Anticommutation bounds for the Γ model on a 14-site fragment of the triangular lattice

With Pauli matrices X, Y, Z on 14 sites, H is the sum of
YᵢZⱼ + ZᵢYⱼ on i–j = 2–6, 3–4, 5–8, 7–10, 9–13, 11–14
XᵢZⱼ + ZᵢXⱼ on i–j = 1–4, 5–6, 7–8, 9–10, 11–12
XᵢYⱼ + YᵢXⱼ on i–j = 1–3, 2–5, 4–7, 8–11, 10–13, 12–14
Bound its lowest eigenvalue E₀.

Bounds, including those on the stars' eigenvalues, are rounded outwards (lower ones down, upper ones up). Percentages come from the printed bounds.

The 34 terms alone give E₀ ≥ −34×1 = −34. If strings P anticommute in pairs, (Σ cP)² = Σ c². Split H into such groups, and add up their minima:
  Z₂Y₆ + X₅Z₆ + X₂Y₅ ≥ −√3
  Y₃Z₄ + Z₁X₄ + Y₁X₃ ≥ −√3
  Z₃Y₄ + X₁Z₄ + X₄Y₇ ≥ −√3
  Y₅Z₈ + Z₅X₆ + Y₂X₅ ≥ −√3
  Z₅Y₈ + X₇Z₈ + X₈Y₁₁ ≥ −√3
  Y₇Z₁₀ + Z₇X₈ + Y₄X₇ ≥ −√3
  Z₇Y₁₀ + X₉Z₁₀ + X₁₀Y₁₃ ≥ −√3
  Y₉Z₁₃ + Z₉X₁₀ + Y₁₀X₁₃ ≥ −√3
  Y₁₁Z₁₄ + Z₁₁X₁₂ + Y₈X₁₁ ≥ −√3
  Z₁₁Y₁₄ + X₁₁Z₁₂ + Y₁₂X₁₄ ≥ −√3
  the 4 terms left, one by one, ≥ −4
So E₀ ≥ −4×1 − 10×√3 ≥ −21.321.

Halving some terms between two groups does better:
  Y₂Z₆ + 0.5Z₅X₆ + 0.5X₂Y₅ ≥ −√1.5
  Z₂Y₆ + X₅Z₆ + 0.5X₂Y₅ ≥ −1.5
  Y₃Z₄ + 0.5Z₁X₄ + Y₁X₃ ≥ −1.5
  0.5Z₃Y₄ + X₁Z₄ + X₄Y₇ ≥ −1.5
  0.5Z₃Y₄ + 0.5Z₁X₄ + X₁Y₃ ≥ −√1.5
  Y₅Z₈ + 0.5Z₅X₆ + Y₂X₅ ≥ −1.5
  Z₅Y₈ + X₇Z₈ + X₈Y₁₁ ≥ −√3
  Y₇Z₁₀ + Z₇X₈ + Y₄X₇ ≥ −√3
  Z₇Y₁₀ + 0.5X₉Z₁₀ + X₁₀Y₁₃ ≥ −1.5
  Y₉Z₁₃ + Z₉X₁₀ + 0.5Y₁₀X₁₃ ≥ −1.5
  Z₉Y₁₃ + 0.5X₉Z₁₀ + 0.5Y₁₀X₁₃ ≥ −√1.5
  0.5Y₁₁Z₁₄ + 0.5X₁₁Z₁₂ + X₁₂Y₁₄ ≥ −√1.5
  0.5Y₁₁Z₁₄ + Z₁₁X₁₂ + Y₈X₁₁ ≥ −1.5
  Z₁₁Y₁₄ + 0.5X₁₁Z₁₂ + Y₁₂X₁₄ ≥ −1.5
So E₀ ≥ −4×√1.5 − 8×1.5 − 2×√3 ≥ −20.364.

Or split H into stars, each with half of each of one site's bonds. Their lowest eigenvalues are at least −1.367 for {1,2,3,6,9,12,13,14} and −1.708 for {4,5,7,8,10,11}, so E₀ ≥ −21.184.

From above, take a stabilizer state with Y₂Z₆ = Z₂Y₆ = Y₃Z₄ = Z₃Y₄ = Y₅Z₈ = Z₅Y₈ = Y₇Z₁₀ = Z₇Y₁₀ = Y₉Z₁₃ = Z₉Y₁₃ = X₁₂Y₁₄ = Y₁₂X₁₄ = −1. The other 22 terms average 0, as each anticommutes with one of these (Y₁₁Z₁₄ with X₁₂Y₁₄, Z₁₁Y₁₄ with Y₁₂X₁₄, X₁Z₄ with Z₃Y₄, Z₁X₄ with Y₃Z₄, X₅Z₆ with Z₂Y₆, Z₅X₆ with Y₂Z₆, X₇Z₈ with Z₅Y₈, Z₇X₈ with Y₅Z₈, …). So E₀ ≤ −12×1 = −12.

A Lanczos vector on 16,384 states certifies E₀ ≤ −15.89557. Relative to that upper bound, the groups are 28% off, the stars 33% and the stabilizer state 25%. A moment bound minimizes ⟨H⟩ requiring only ⟨O†O⟩ ≥ 0, for O in the span of 1 and:
  the 42 single Paulis (420 moments after symmetry, 0.1 s): E₀ ≥ −28.001, 76% off
  the 34 terms, knowing only which anticommute (Lovász): E₀ ≥ −20.308, 28% off
  the terms, with their true products (261 moments): E₀ ≥ −16.929, 6.5% off
  + all strings on a site or bond (4911 moments, 37 s): E₀ ≥ −16.375, 3.0% off

Uncertified means of each type of term:
term | Lovász | last relaxation | a ground state
YZ | −0.626 | −0.529 | −0.528
ZY | −0.626 | −0.529 | −0.528
XZ | −0.529 | −0.368 | −0.323
ZX | −0.529 | −0.368 | −0.323
XY | −0.664 | −0.505 | −0.511
YX | −0.588 | −0.552 | −0.544